Mean-field theory and entanglement in the transverse-field Ising model on a tree of five sites

Each site has a spin ½ with Pauli matrices X, Y, Z, and a string is a product of these. Is the lowest energy of a product of single-site states also a lower bound on the lowest eigenvalue E₀?
  (a) H = Z₁Z₂ + Z₂Z₃ + Z₂Z₄ + Z₄Z₅ − 5X₁ − X₂ − 5X₃ − 2X₄ − 5X₅
  (b) H = Z₁Z₂ + Z₂Z₃ + 3Z₂Z₄ + Z₄Z₅ − 2X₁ − 5X₂ − 2X₃ − 2X₄ − 2X₅

Bounds are rounded outwards (lower ones down, upper ones up). Percentages come from the rounded numbers as printed.

(a) Such a product, with Bloch vectors (xᵢ, yᵢ, zᵢ), has the energy E = z₁z₂ + z₂z₃ + z₂z₄ + z₄z₅ − 5x₁ − x₂ − 5x₃ − 2x₄ − 5x₅. Each vector has length at most 1, so with one Lagrange multiplier for each site,
  L = 5(x₁² + z₁²) + (x₂² + z₂²) + 5(x₃² + z₃²) + 2(x₄² + z₄²) + 5(x₅² + z₅²) ≤ 18,
and completing the squares gives
  2E + L + 18 = 5(x₁ − 1)² + (x₂ − 1)² + 5(x₃ − 1)² + 2(x₄ − 1)² + 5(x₅ − 1)² + (1/5)(5z₁ + z₂)² + (1/5)(z₂ + 5z₃)² + (1/15)(3z₂ + 5z₄)² + (1/3)(z₄ + 3z₅)² + 2z₅².
So every product of single-site states, and every mixture of them, has E ≥ −(18 + 18)/2 = −18.

Now allow entanglement, and take these blocks side by side (unnormalized, with Z = 1 on ↑):
  |↑⟩ + |↓⟩ on site 1, with ⟨X₁⟩ = 1, ⟨Z₁⟩ = 0
  4|↑↑↑⟩ + 6|↑↑↓⟩ + 5|↑↓↑⟩ + 7|↑↓↓⟩ + 7|↓↑↑⟩ + 5|↓↑↓⟩ + 6|↓↓↑⟩ + 4|↓↓↓⟩ on sites 2, 3 and 4, with ⟨X₂⟩ = 58/63, ⟨Z₂⟩ = ⟨Z₄⟩ = 0, ⟨X₃⟩ = 62/63, ⟨X₄⟩ = 59/63, ⟨Z₂Z₃⟩ = −11/63, ⟨Z₂Z₄⟩ = −22/63
  |↑⟩ + |↓⟩ on site 5, with ⟨X₅⟩ = 1, ⟨Z₅⟩ = 0
A term's mean is the product of its parts' means in the blocks. This gives ⟨H⟩ = −11/63 − 22/63 − 5 − 58/63 − 5·(62/63) − 2·(59/63) − 5 = −383/21 ≤ −18.2380. That is 1.3% deeper than the bound on products. So mean-field theory gives no lower bound, and every ground state is entangled.

On any set of mutually anticommuting strings P, Σ⟨P⟩² ≤ 1, because the operator Σ⟨P⟩P has the mean Σ⟨P⟩² and squares to that same number. These inequalities can be added with weights. The weighted sets
  5 × {Z₁Z₂, X₁}
  5 × {Z₂Z₃, X₃}
  1 × {Z₂Z₄, X₂}
  2 × {Z₂Z₄, X₄}
  5 × {Z₄Z₅, X₅}
add up to 5⟨Z₁Z₂⟩² + 5⟨Z₂Z₃⟩² + 3⟨Z₂Z₄⟩² + 5⟨Z₄Z₅⟩² + 5⟨X₁⟩² + ⟨X₂⟩² + 5⟨X₃⟩² + 2⟨X₄⟩² + 5⟨X₅⟩² ≤ 18. By Cauchy–Schwarz, with each squared coupling divided by its coefficient in that sum,
  ⟨H⟩² ≤ 18·(1/5 + 1/5 + 1/3 + 1/5 + 25/5 + 1 + 25/5 + 4/2 + 25/5) = 1704/5,
so all states have ⟨H⟩ ≥ −18.4608.

Hence −18.4608 ≤ E₀ ≤ −18.2380, a gap of 1.2% of the trial energy's depth below the spectrum's mean (at 0). Numerically (uncertified) E₀ ≈ −18.4026, so the upper bound has 74% of the slack.

(b) Here E = z₁z₂ + z₂z₃ + 3z₂z₄ + z₄z₅ − 2x₁ − 5x₂ − 2x₃ − 2x₄ − 2x₅. With
  L = (5/2)(x₁² + z₁²) + (11/2)(x₂² + z₂²) + (5/2)(x₃² + z₃²) + (5/2)(x₄² + z₄²) + (5/2)(x₅² + z₅²) ≤ 31/2,
we have
  2E + L + 602/55 = (1/10)(5x₁ − 4)² + (1/10)(5x₃ − 4)² + (1/10)(5x₄ − 4)² + (1/10)(5x₅ − 4)² + (1/10)(5z₁ + 2z₂)² + (1/10)(2z₂ + 5z₃)² + (1/10)(2z₄ + 5z₅)² + (3/70)(10z₂ + 7z₄)² + (29/70)z₂² + (1/22)(11x₂ − 10)².
So every product of single-site states has E ≥ −(31/2 + 602/55)/2 = −2909/220 ≥ −13.2228.

Now allow entanglement, and start from the state with X₁ = X₂ = X₃ = X₄ = X₅ = 1. With c = cos θ and s = sin θ, U = exp(iθG/2) has U†PU = cP + i·sPG if P anticommutes with G. Apply U in turn for
  G = Y₂Z₄, c₁ = 12/13, s₁ = −5/13
  G = Z₄Y₅, c₂ = 24/25, s₂ = −7/25
Only products of the fixed strings have nonzero means in the starting state, so ⟨Z₁Z₂⟩ = ⟨Z₂Z₃⟩ = 0, ⟨Z₂Z₄⟩ = s₁ = −5/13, ⟨Z₄Z₅⟩ = s₂ = −7/25, ⟨X₁⟩ = ⟨X₃⟩ = 1, ⟨X₂⟩ = c₁ = 12/13, ⟨X₄⟩ = c₁c₂ = 288/325, ⟨X₅⟩ = c₂ = 24/25. This gives ⟨H⟩ = 3·(−5/13) − 7/25 − 2 − 5·(12/13) − 2 − 2·(288/325) − 2·(24/25) = −4466/325 ≤ −13.7415. That is 3.9% deeper than the bound on products, so the ground state is entangled.

The weighted sets
  2 × {Z₁Z₂, X₁}
  2 × {Z₂Z₃, X₃}
  5 × {Z₂Z₄, X₂}
  2 × {Z₂Z₄, X₄}
  2 × {Z₄Z₅, X₅}
add up to 2⟨Z₁Z₂⟩² + 2⟨Z₂Z₃⟩² + 7⟨Z₂Z₄⟩² + 2⟨Z₄Z₅⟩² + 2⟨X₁⟩² + 5⟨X₂⟩² + 2⟨X₃⟩² + 2⟨X₄⟩² + 2⟨X₅⟩² ≤ 13. By Cauchy–Schwarz,
  ⟨H⟩² ≤ 13·(1/2 + 1/2 + 9/7 + 1/2 + 4/2 + 25/5 + 4/2 + 4/2 + 4/2) = 2873/14,
so all states have ⟨H⟩ ≥ −14.3254.

Hence −14.3254 ≤ E₀ ≤ −13.7415, a gap of 4.2% of the trial energy's depth below the spectrum's mean (at 0). Numerically E₀ ≈ −13.9212, so the lower bound has 69% of the slack.